Casimir inequalities for a spin-(½, 3/2, ½) Heisenberg strip with three sites, one square and one pendant spin per cell

Each cell n ∈ ℤ has spins aₙ, bₙ and cₙ of lengths ½, 3/2 and ½ (ħ = 1), and

H = Σₙ [aₙ·bₙ + aₙ·bₙ₊₁ + bₙ·aₙ₊₁ + bₙ·cₙ].

Bound the ground-state energy per cell, e, in exact rationals by adding angular momenta.

Bounds and percentage ranges are rounded outwards (lower ends down, upper ends up). The gap and percentages come from the printed bounds.

Averaged over n, let x = ⟨aₙ·bₙ⟩, y = ⟨aₙ·bₙ₊₁ + bₙ·aₙ₊₁⟩/2 and z = ⟨bₙ·cₙ⟩, so that e = x + 2y + z. A block here is two groups of spins, with one coupling inside each and one between them. The pairs in a group of total length A add up to [A(A + 1) − Σs(s + 1)]/2, and groups of lengths A ≥ B have a scalar product in [−B(A + 1), AB]. A block's lowest level, averaged over its images under the lattice's symmetries, is a linear inequality on the means, and a linear program combines these.

Single bonds give x ≥ −5/4, y ≥ −5/4 and z ≥ −5/4, so e ≥ −5/4 − 5/2 − 5/4 = −5.

Blocks of three spins:
- a₂·(b₁ + b₂) ≥ −½×(3 + 1), so x + y ≥ −2 (the last optimum had −5/2).
- a₂·(b₁ + b₃) ≥ −½×(3 + 1), so y ≥ −1 (was −5/4).
Then e = (x + y) + y + z ≥ −2 − 1 − 5/4 = −17/4 = −4.25. An optimal point is x = −1, y = −1, z = −5/4.

Blocks of four spins:
- a₂·(b₁ + b₂ + b₃) ≥ −½×(9/2 + 1), so x + 2y ≥ −11/4 (was −3).
Then e = (x + 2y) + z ≥ −11/4 − 5/4 = −4. An optimal point is x = −5/4, y = −3/4, z = −5/4. Such blocks of five or six gain nothing in x, y and z alone.

All two-group blocks of up to six among nine consecutive spins (ordered a₁, b₁, c₁, a₂, …), with 18 unknowns, stay at −4.

From above, take products of blocks in which two groups at full length are coupled to their least total spin. The projection theorem gives the moments, and a bond between blocks has their product. Periods of 1, 2 and 3 cells were searched.
- Single spins, repeated every cell: point a₁, c₁ up and b₁ down. Then x = −3/4, y = −3/4 and z = −3/4, so e ≤ −3.
- Pairs, repeated every cell: couple b₁ with c₁ to total spin 1, pointing down, so that ⟨b₁·c₁⟩ = −5/4, ⟨bᶻ₁⟩ = −5/4 and ⟨cᶻ₁⟩ = 1/4; point a₁ up. Then x = −5/8, y = −5/8 and z = −5/4, so e ≤ −25/8 = −3.125.
- Up to five spins, repeated every two cells: couple b₁ + b₂ (spin 3) with a₁ + c₁ + a₂ (spin 3/2) to total spin 3/2, pointing up, so that, for example, ⟨a₁·b₁⟩ = −1, ⟨bᶻ₁⟩ = 6/5 and ⟨aᶻ₁⟩ = −3/10; point c₂ down. Then x = −1, y = (−2×1 − 2×9/25)/4 = −17/25 and z = (−1 − 3/5)/2 = −4/5, so e ≤ −79/25 = −3.16.

Numerically, locally translation-invariant density matrices on 9 spins certify e ≥ −3.857 (2 s for the best cluster tried), and a matrix-product state of bond dimension 32 certifies e ≤ −3.781 (2 s). The gap between the rational bounds −4 and −79/25 is 0.840, about 22% of |e| ≈ 3.781. By the numerical bounds, the rational lower bound's own error is 17 to 27% of that gap.

The matrix-product state has x = −0.888, y = −0.854 and z = −1.186 (uncertified). Its excess over −4, which includes its own error, is the sum of each inequality's slack times its multiplier:

inequality | slack | multiplier | product
x + 2y ≥ −11/4 | 0.154 | 1 | 0.154
z ≥ −5/4 | 0.064 | 1 | 0.064

These products, from the rounded means, add up to 0.218.